Four spinless fermions in a row of four wells, in one dimension

Four spinless fermions (ħ = m = 1) move in the continuum on the whole line, in the potential v(x) = −4/cosh²(x + 4) − 5/cosh²(x + 1) − 4/cosh²(x − 2) − 4/cosh²(x − 4). They have the Rydberg-dressed repulsion w(r) = 2/[1 + r⁶]. E is the lowest level, and E′ the second level.

Bounds, including those on v and orbital energies, are rounded outwards (lower ones down, upper ones up). Gaps come from the printed numbers.

Cutting the line at ±10 with Neumann conditions can only lower E, and v ≥ −0.001 outside. With one, two, three or four particles out there, their repulsion dropped and the rest bounded as below, the energy is at least −10.257 − 0.001 = −10.258, −7.375 − 2 × 0.001 = −7.377, −3.779 − 3 × 0.001 = −3.782 or −4 × 0.001 = −0.004. So a lower bound for |x| < 10 holds on the whole line, up to −10.258.

Inside the cuts, orbitals 1 to 8 have energies of at least −3.779, −3.602, −2.973, −2.904, −1.855, −1.542, −1.055, −0.616. Dropping w gives E ≥ −3.779 − 3.602 − 2.973 − 2.904 = −13.258.

A preliminary trial state gives E ≤ −12.94. Bazley's inequality w ≥ P[P(w + c)⁻¹P]⁻¹P − c holds for any projection P and shift c > 0. If P keeps the orbital products with energy under the cutoff −12.94 + 6c, all others stay at or above −12.94, and a finite matrix gives the bound. Projected singly, the pairs in the orbitals (1,2,3,4), even or odd under exchange, would trade means for harmonic means:
pair | number | ⟨w⟩ | 1/⟨1/(w + 0.1)⟩ − 0.1
(1,2) odd | 1 | 0.022 − 0.016 ≈ 0.006 | 0.003
(1,3) odd | 1 | 0.024 − 0.008 ≈ 0.016 | 0.005
(1,4) odd | 1 | 0.036 − 0.009 ≈ 0.027 | 0.010
(2,3) odd | 1 | 0.912 − 0.585 ≈ 0.327 | 0.081
(2,4) odd | 1 | 0.0032 − 0.0019 ≈ 0.0013 | 0.0003
(3,4) odd | 1 | 0.0073 − 0.0069 ≈ 0.0004 | 0.0001
First order is about −13.258 + 0.006 + 0.016 + 0.027 + 0.327 + 0.0013 + 0.0004 ≈ −12.880. The cutoff −12.34 keeps one state and gives −13.157. The best trial state's main configurations in the first eight orbitals have these uncertified weights.
orbitals | energy | in that matrix's lowest state | in the best trial state
(1,2,3,4) | −3.779 − 3.602 − 2.973 − 2.904 = −13.258 | 1.0000 | 0.9745
(1,3,4,6) | −3.779 − 2.973 − 2.904 − 1.542 = −11.198 | left out | 0.0119
(1,3,4,5) | −3.779 − 2.973 − 2.904 − 1.855 = −11.511 | left out | 0.0051
(1,2,4,8) | −3.779 − 3.602 − 2.904 − 0.616 = −10.901 | left out | 0.0011
(1,2,3,5) | −3.779 − 3.602 − 2.973 − 1.855 = −12.209 | left out | 0.0010
(1,3,4,7) | −3.779 − 2.973 − 2.904 − 1.055 = −10.711 | left out | 0.0008
(1,4,6,8) | −3.779 − 2.904 − 1.542 − 0.616 = −8.841 | left out | 0.0006
all others | – | under 0.0005 | 0.0050

Rayleigh–Ritz with walls at ±10 gives upper bounds, and gaps are relative to w's effect, 0.303.
c | cutoff | Neumann states | lower | upper | gap | time
0.1 | −12.34 | 1 | −13.16 | −12.87 | 96% | 30 ms
0.15 | −12.04 | 3 | −13.14 | −12.88 | 86% | 30 ms
0.3 | −11.14 | 10 | −13.06 | −12.92 | 46% | 40 ms
0.5 | −9.94 | 31 | −13.027 | −12.935 | 30% | 40 ms
0.7 | −8.74 | 80 | −12.994 | −12.946 | 16% | 60 ms
1 | −6.94 | 266 | −12.974 | −12.951 | 7.6% | 0.10 s
1.5 | −3.94 | 1127 | −12.9605 | −12.9550 | 1.8% | 0.66 s
So −12.9605 ≤ E ≤ −12.9550. The trial state has ⟨Σw⟩ ≈ 0.241 and largest natural occupations 1.000, 1.000, 0.998, 0.997, with 1.00, 1.01, 1.00 and 0.99 particles nearest to x = −4, −1, 2 and 4.

The same method encloses the other states.
state | bound without w (inside the cuts) | main orbitals and weight | lower | upper | minus E
second level | −12.209 | (1,2,4,5), 73% | −11.568 | −11.533 | [1.3870, 1.4275]
third level | −12.140 | (1,2,3,5), 54% | −11.340 | −11.295 | [1.6150, 1.6655]

Other repulsions give:
w | E | E′ − E
0.2/[1 + r⁶] | [−13.21971, −13.21906] | [1.13036, 1.13311]
0.5/[1 + r⁶] | [−13.1701, −13.1668] | [1.2112, 1.2209]
1/[1 + r⁶] | [−13.0968, −13.0874] | [1.2834, 1.3108]
3/[1 + r⁶] | [−12.871, −12.840] | [1.449, 1.523]